Bounds from concavity in the symmetric periodic Anderson model on the strained honeycomb lattice at n = 2

Spin-½ electrons move on an infinite two-dimensional lattice with sites A and B in each cell. Each site i also has a second orbital, labelled i′. Each cell's bonds, with the far end's cell offset in brackets, are of two types:
  α (zigzag chains): B–A(1,0), B–A(0,1), with t = 1
  β (between chains): A–B, with t = 1.4
Each site has three bonds.

  H = −Σ_bonds t T_ij + Σ_sites [(U₂/2) q_i′² − v T_ii′],

with T_ij = Σ_σ (c†_iσ c_jσ + h.c.) and q_i = n_i − 1. Here U₂ = 4 and v = 0.75. There are n = 2 electrons per site, or 4 per cell, and e is the ground-state energy per site. Let x = 1.4 be the hopping on the β bonds. What do energy bounds at other values of x prove about w = ⟨∂H/∂x⟩ per site, in any ground state at x = 1.4?

Bounds on e and w are rounded outwards (lower ones down, upper ones up). Gaps come from the printed numbers.

Here w = −0.5⟨T_ij on β bonds⟩, averaged over equivalent terms. The ground state at x = 1.4 is a trial state at any other x, so e(x) ≤ e(1.4) + (x − 1.4)w. A lower bound at a larger x therefore limits w from below, and one at a smaller x from above.

Lower bounds come from Anderson's argument. In a symmetry-averaged state equivalent terms have equal means, so one cell of H has the same mean as any cluster operator h with the same total coefficient for each type of term. That mean is at least the lowest level of h over all particle numbers, or the sum of these if several clusters share h. All sites are equivalent. The coefficients are optimized on the sites A00 B00 (I) and B00 A01 (II), and then on A00 B00 A01 A10, there with T_ij and S_i·S_j allowed on further pairs (S_i the spin at i), in 25 s a point. Sites are named by position, so B10 is site B of cell (1,0). Upper bounds are from mean-field states or strips in matrix-product states of bond dimension up to 64. The gap between the two is given relative to the energy that the upper bound gains over uncorrelated sites, filled at random so as to minimize just the on-site terms.

At x = 1.4, with sites numbered from 1 as listed, the coefficients on two sites round to
  h on I = −0.62(T_11′ + T_22′)/2 − 1.4 T_12 + 1.64(q_1′² + q_2′²)/2.
  h on II = −0.88(T_11′ + T_22′)/2 − 2 T_12 + 2.36(q_1′² + q_2′²)/2.
With 0, 1, 2, … electrons the lowest levels are about 1.64, 0.11, −1.42, −2.24, −2.894, −2.24, −1.42, 0.11, 1.64 on I; 2.36, 0.17, −2.01, −3.19, −4.133, −3.19, −2.01, 0.17, 2.36 on II. The proved minima give e ≥ [−2.8945 − 4.1327]/2 ≥ −3.514.

At x = 2.8, the coefficients on two sites round to
  h on I = −0.87(T_11′ + T_22′)/2 − 2.8 T_12 + 2.33(q_1′² + q_2′²)/2.
  h on II = −0.63(T_11′ + T_22′)/2 − 2 T_12 + 1.67(q_1′² + q_2′²)/2.
The levels are about 2.33, −0.58, −3.48, −4.67, −5.701, −4.67, −3.48, −0.58, 2.33 on I; 1.67, −0.41, −2.49, −3.34, −4.074, −3.34, −2.49, −0.41, 1.67 on II. The proved minima give e ≥ [−5.7013 − 4.0744]/2 ≥ −4.888.

The table's other lower bounds, including all those on 4 sites, come from separate certificates that are not shown. Unless stated otherwise, what follows uses the better lower bound in each row.
x | lower bound, 2 sites | lower bound, 4 sites | upper bound | uncorrelated sites | gap
0 | −2.165 | −1.633 | – | – | –
0.35 | −2.498 | −1.673 | – | – | –
0.7 | −2.834 | −1.786 | −1.627 | −0.803 | 19%
1.05 | −3.173 | −1.958 | – | – | –
1.4 | −3.514 | −2.173 | −1.984 | −0.803 | 16%
2.1 | −4.199 | −2.688 | – | – | –
2.8 | −4.888 | −3.270 | −3.107 | −0.803 | 7.1%
4.2 | −6.272 | −4.533 | – | – | –
5.6 | −7.661 | −5.857 | – | – | –

The chords from x = 1.4 are:
  to 0: w ≤ (−1.984 + 1.633)/1.4 ≤ −0.250
  to 0.35: w ≤ (−1.984 + 1.673)/1.05 ≤ −0.296
  to 0.7: w ≤ (−1.984 + 1.786)/0.7 ≤ −0.282
  to 1.05: w ≤ (−1.984 + 1.958)/0.35 ≤ −0.074
  to 2.1: w ≥ (−2.688 + 1.984)/0.7 ≥ −1.006
  to 2.8: w ≥ (−3.270 + 1.984)/1.4 ≥ −0.919
  to 4.2: w ≥ (−4.533 + 1.984)/2.8 ≥ −0.911
  to 5.6: w ≥ (−5.857 + 1.984)/4.2 ≥ −0.923
So −0.911 ≤ w ≤ −0.296, from x = 4.2 and 0.35. The trial state has −0.633 (uncertified). With two sites the range is −1.352 to 0.130. The short chord to 2.1 is not the best, and over so small a step the gap 0.189 amounts to 0.27 in w.

At x = 0.7 the best chords go to 2.1 and 0: w ≥ (−2.688 + 1.627)/1.4 ≥ −0.758 and w ≤ (−1.627 + 1.633)/0.7 ≤ 0.009, against −0.375 in the trial state.
At x = 2.8 the best chords go to 5.6 and 1.4: w ≥ (−5.857 + 3.107)/2.8 ≥ −0.983 and w ≤ (−3.107 + 2.173)/1.4 ≤ −0.667, against −0.902 in the trial state.
These two ranges overlap, so they do not prove that w changes at all. Concavity also fills in the table: e(1.75) is at least the average of −2.173 and −2.688, so at least −2.431, and at most −1.984 + 0.35 × (−0.296) ≤ −2.087.